A quantum dot of 21 unit cubes in four layers

Layer 1:
· · · · ·
· · · · ·
· · · · ·
· A · · ·

Layer 2:
· · · · ·
· · · · ·
B · · C ·
D E · · ·

Layer 3:
· · F · ·
· G H · ·
I J K L M
· N · · ·

Layer 4:
· O P · ·
· Q R · ·
· · S · ·
· T U · ·

Layers are stacked along z, with x to the right and y up the page. Bound the lowest eigenvalue λ of the continuum −∇² in the union of A to U, with ψ = 0 on its surface. Which shared faces matter most to the lower bound?

Bounds are rounded outwards (lower ones down, upper ones up). Gaps and losses come from the printed bounds.

Enlarging the dot lowers λ, so the enclosing 5×4×4 box gives λ ≥ π²(1/25 + 1/16 + 1/16) ≥ 1.628. The ball of the same volume 21, with a radius just under 1.7115, lies lower too (Faber–Krahn), so λ ≥ π²/1.7115² ≥ 3.369. Along a wall-to-wall chord of length ℓ, the kinetic energy is at least π²/ℓ² per unit probability. Summed over the axis-parallel chords through a point, 1/ℓ² is 1/25 + 1/9 + 1/4 = 361/900 in K; 1/16 + 1/4 + 1/4 = 9/16 in P and R; 1/9 + 1/4 + 1/4 = 11/18 in G and H; 1/4 + 1/4 + 1/4 = 3/4 in Q; 1/25 + 1/9 + 1 = 259/225 in J; 1/16 + 1/9 + 1 = 169/144 in N; and no less in A, B, C, D, E, F, I, L, M, O, S, T and U. So λ ≥ 361π²/900 ≥ 3.958.

A plane section, which costs at least its own lowest level (certified separately), can replace two of the chords. Each cube then pays for its section and for the chord normal to it.

normal | sections and their lower bounds | a cheapest cube | λ ≥
x | FHKPRSU 3.49; AEGJNOQT 7.84; BDI 9.58; CL 12.33; M 19.73 | K: 3.49 + π²/25 | 3.88
y | GHQR 4.93; BCIJKLMS 7.23; ADENTU 7.99; FOP 9.58 | R: 4.93 + π²/16 | 5.54
z | FGHIJKLMN 4.00; OPQRSTU 4.69; BDE 9.58; A, C 19.73 | N: 4.00 + π²/16 | 4.61

The inscribed 1×3×2 box FHKPRS gives λ ≤ 49π²/36 ≤ 13.44. A better trial state mixes the normalized ground states of four boxes, each extended by zero: u₁ on FHKPRS (1×3×2, level 13.44), u₂ on GHJK (2×2×1, level 14.81), u₃ on GHQR (2×1×2, level 14.81) and u₄ on OPQR (2×2×1, level 14.81). Where they overlap, (∫uᵢuⱼ, ∫∇uᵢ·∇uⱼ) is (0.291, 1.77) for u₁u₂ and u₁u₄; (0.429, 2.60) for u₁u₃; (0.360, 2.67) for u₂u₃ and u₃u₄. These are rounded to the safe side, and ψ = 10u₁ + 5u₂ + 7u₃ + 5u₄ has ∫ψ² ≥ 367.66 and ∫|∇ψ|² ≤ 3901.99, so λ ≤ 10.62.

Hersch's method gives each shared face its own number p, and adds p∫ψ² over that face to the energy on one side and −p∫ψ² on the other, which changes nothing in total. Each cube then separates into intervals with these Robin coefficients at their ends (∞ at walls), and λ is at least the lowest cube's level. The table gives each interval's two coefficients and its ground state, with rounded constants and coordinates measured within the cube, and adds up the exact levels, each rounded down.

cube | x ends: ground state | y | z | level ≥
A | (∞, ∞): sin(πx) | (∞, ∞): sin(πy) | (∞, −3.4): sinh(3.39z) | 9.86 + 9.86 − 11.51 = 8.21
B | (∞, ∞): sin(πx) | (1.6, ∞): sin(2.20(1−y)) | (∞, −2.6): sinh(2.57z) | 9.86 + 4.83 − 6.61 = 8.08
C | (∞, ∞): sin(πx) | (∞, ∞): sin(πy) | (∞, −3.4): sinh(3.39z) | 9.86 + 9.86 − 11.51 = 8.21
D | (∞, −0.9): sin(0.542x) | (∞, −1.6): sinh(1.43y) | (∞, ∞): sin(πz) | 0.29 − 2.04 + 9.86 = 8.11
E | (0.9, ∞): sin(1.99(1−x)) | (∞, ∞): sin(πy) | (3.4, −2.4): sinh(2.39z + 0.87) | 3.97 + 9.86 − 5.73 = 8.10
F | (∞, ∞): sin(πx) | (−1.6, ∞): sinh(1.43(1−y)) | (∞, −0.9): sin(0.542z) | 9.86 − 2.04 + 0.29 = 8.11
G | (∞, −0.7): sin(0.921x) | (1.4, ∞): sin(2.15(1−y)) | (∞, 0): sin(πz/2) | 0.84 + 4.61 + 2.46 = 7.91
H | (0.7, ∞): sin(1.92(1−x)) | (0.5, 1.6): cos(1.27y − 0.37) | (∞, 0.1): sin(1.63z) | 3.68 + 1.62 + 2.66 = 7.96
I | (∞, −2.8): sinh(2.78x) | (∞, ∞): sin(πy) | (2.6, ∞): sin(2.40(1−z)) | −7.72 + 9.86 + 5.74 = 7.88
J | (2.8, −0.7): sin(0.287x + 0.10) | (2.2, −1.4): sinh(1.36y + 0.72) | (∞, ∞): sin(πz) | 0.08 − 1.85 + 9.86 = 8.09
K | (0.7, 2.8): sin(1.51(1−x) + 0.49) | (∞, −0.5): sin(1.17y) | (∞, 1.1): sin(2.06z) | 2.28 + 1.35 + 4.24 = 7.87
L | (−2.8, 3.4): sinh(2.80(1−x) + 1.2) | (∞, ∞): sin(πy) | (3.4, ∞): sin(2.51(1−z)) | −7.83 + 9.86 + 6.28 = 8.31
M | (−3.4, ∞): sinh(3.39(1−x)) | (∞, ∞): sin(πy) | (∞, ∞): sin(πz) | −11.51 + 9.86 + 9.86 = 8.21
N | (∞, ∞): sin(πx) | (∞, −2.2): sinh(2.14y) | (2.4, 1.2): cos(1.62z − 0.98) | 9.86 − 4.58 + 2.61 = 7.89
O | (∞, −0.8): sin(0.759x) | (−1.7, ∞): sinh(1.55(1−y)) | (∞, ∞): sin(πz) | 0.57 − 2.42 + 9.86 = 8.01
P | (0.8, ∞): sin(1.96(1−x)) | (−0.9, ∞): sin(0.542(1−y)) | (0.9, ∞): sin(1.99(1−z)) | 3.83 + 0.29 + 3.97 = 8.09
Q | (∞, −0.8): sin(0.759x) | (∞, 1.7): sin(2.22y) | (0, ∞): cos(πz/2) | 0.57 + 4.94 + 2.46 = 7.97
R | (0.8, ∞): sin(1.96(1−x)) | (1.3, 0.9): cos(1.35y − 0.77) | (−0.1, ∞): sin(1.50(1−z)) | 3.83 + 1.82 + 2.26 = 7.91
S | (∞, ∞): sin(πx) | (2.5, −1.3): sinh(1.23y + 0.54) | (−1.1, ∞): sinh(0.553(1−z)) | 9.86 − 1.51 − 0.31 = 8.04
T | (∞, −1.4): sinh(1.14x) | (∞, ∞): sin(πy) | (−1.2, ∞): sinh(0.790(1−z)) | −1.31 + 9.86 − 0.63 = 7.92
U | (1.4, ∞): sin(2.15(1−x)) | (∞, −2.5): sinh(2.46y) | (∞, ∞): sin(πz) | 4.61 − 6.08 + 9.86 = 8.39

Hence λ ≥ 7.87, set by K, which beats the planes' 5.54. Subdividing tightens this. Each row below uses the optimal p on its grid for the lower bound, and Rayleigh–Ritz with piecewise triquadratic functions for the upper one. Graded parts grow as 1:3:5 from both ends.

parts per side | numbers p | functions | lower | upper | gap/upper | time
1 | 27 | 53 | 7.97 | 9.37 | 15% | 10 ms
2 equal | 360 | 825 | 8.31 | 9.14 | 9.1% | 60 ms
4 equal | 3456 | 8561 | 8.64 | 9.05 | 4.5% | 0.8 s
4 graded | 3456 | 8561 | 8.74 | 9.02 | 3.1% | 0.7 s
6 graded | 12312 | 31273 | 8.85 | 9.00 | 1.7% | 7.0 s

The undivided cubes give 7.979 with optimal p. Here one face at a time is held at p = 0, a plain Neumann cut, and the others are re-optimized.

face | size of its best p | λ ≥ | loss
O–Q | 1.72 | 7.681 | 0.298
G–J | 1.41 | 7.715 | 0.264
F–H | 1.62 | 7.731 | 0.248
K–L | 2.86 | 7.752 | 0.227
R–S | 1.35 | 7.761 | 0.218
G–H | 0.74 | 7.773 | 0.206
Q–R | 0.75 | 7.789 | 0.190
K–S | 1.08 | 7.818 | 0.161
P–R | 0.95 | 7.825 | 0.154
H–K | 0.48 | 7.910 | 0.069
F–P | 0.93 | 7.917 | 0.062
J–K | 0.75 | 7.920 | 0.059
I–J | 2.79 | 7.927 | 0.052
O–P | 0.80 | 7.931 | 0.048

No other face costs more than the last row. The largest p, 3.44 at A–E (tied with two others), isn't the most needed: its two cubes hold <0.1% of the best trial state, and those of O–Q hold 13%.